The mixture A₂₀B₄ in a one-dimensional trap, with contact forces

20 bosons A of mass 1 and four bosons B of mass 3 move in ℝ, each with p²/2m + ½mx² (ħ = ω = 1). A pair at distance r has V = 0.2δ(r) for AA, V = 0.4δ(r) for AB and V = 0 for BB. E is the ground-state energy.

Bounds, including those on the pairs' levels, are rounded outwards (lower ones down, upper ones up). The gap and its percentage come from the printed numbers.

The total mass is 20 + 12 = 32. Post's identity makes H − 1/2 a sum of pair terms ½wp² + ½kr² + V, with k = mm′/32 and w = (m + m′)²/(32mm′). For gδ(r) the lowest level is η√(wk), where 2Γ(¾ − η/2)/Γ(¼ − η/2) = −γ and γ = g/(w³k)^¼.
pair | number | k | w | √(wk) | γ | η | level ≥
AA | 190 | 1/32 | 1/8 | 0.06250 | 2.263 | 1.1172 | 0.0698
AB | 80 | 3/32 | 1/6 | 0.1250 | 2.7713 | 1.1695 | 0.1461
BB | 6 | 9/32 | 1/8 | 0.1875 | 0 | 0.5000 | 0.0937
So E ≥ 0.5 + 190 × 0.0698 + 80 × 0.1461 + 6 × 0.0937 = 26.0122.

The internal kinetic energy of A₂₀ and B₄ can be reshared, since any normalized mix of pᵢ − P/N, pⱼ − P′/N′ and two species' relative momentum is conjugate to r, with P and P′ their total momenta. A share s from N bosons of total mass M gives like pairs w = 4s/M, and n unlike pairs √w = Σ√(s(N − 1)²/Mn) + √((M + M′)²/32MM′n). A gives 0.6 (was 5/8) to AA and 0.4 (was 3/8) to AB; B gives 0.8 (was 5/8) to AB and 0.2 (was 3/8) to BB (20 ms to optimize).
pair | w, rounded down | √(wk) | γ | η | level ≥
AA | 0.6 × 1/5 ≥ 0.12000 | 0.06124 | 2.333 | 1.1253 | 0.0689
AB | [√(0.4 × 361/1600) + √(0.8 × 3/320) + √(1/600)]² ≥ 0.18305 | 0.1310 | 2.583 | 1.1517 | 0.1508
BB | 0.2 × 1/3 ≥ 0.066666 | 0.1369 | 0 | 0.5000 | 0.0684
Now E ≥ 0.5 + 190 × 0.0689 + 80 × 0.1508 + 6 × 0.0684 = 26.0654.

From above take exp(−½Σar²), with a = 0.017 for AA, 0.027 for AB and 0.36 for BB. A pair has ⟨r²⟩ = (1/2)R and ⟨δ⟩ = 1/√(πR), where R is its resistance in a network of conductances a. Modes within A have stiffness 20 × 0.017 + 4 × 0.027 = 0.448 and within B have stiffness 20 × 0.027 + 4 × 0.36 = 1.98. Energies are rounded up.
pair | R | (1/4)a(1/m + 1/m′) | (1/4)kR | ⟨V⟩ | all such pairs
AA | 2/0.448 ≈ 4.464 | 0.0085 | 0.0349 | 0.0535 | 18.4110
AB | (19/20)/0.448 + (3/4)/1.98 + 1/2.160 ≈ 2.962 | 0.0090 | 0.0695 | 0.1312 | 16.7760
BB | 2/1.98 ≈ 1.010 | 0.0600 | 0.0711 | 0 | 0.7866
With the centre of mass, E ≤ 36.4736.

So 26.0654 ≤ E ≤ 36.4736. The gap 10.4082 is 50% of the trial state's Σ|⟨V⟩| = 20.7, and resharing gained little. Gaussians of the unrounded widths overshoot the reshared levels by totals of 4.9818 for AA, 5.2279 for AB and 0.1152 for BB, leaving 0.0833 for the trial state's extra kinetic energy and rounding.

Changing only AB gives:
V for AB | A's share to AB | Post | reshared | upper
−0.4δ(r) | 0.829 | −23.764 | −9.833 | 10.735
0.2δ(r) | 0.3 | 24.140 | 24.179 | 30.976
0.8δ(r) | 0.49 | 27.460 | 27.773 | 45.783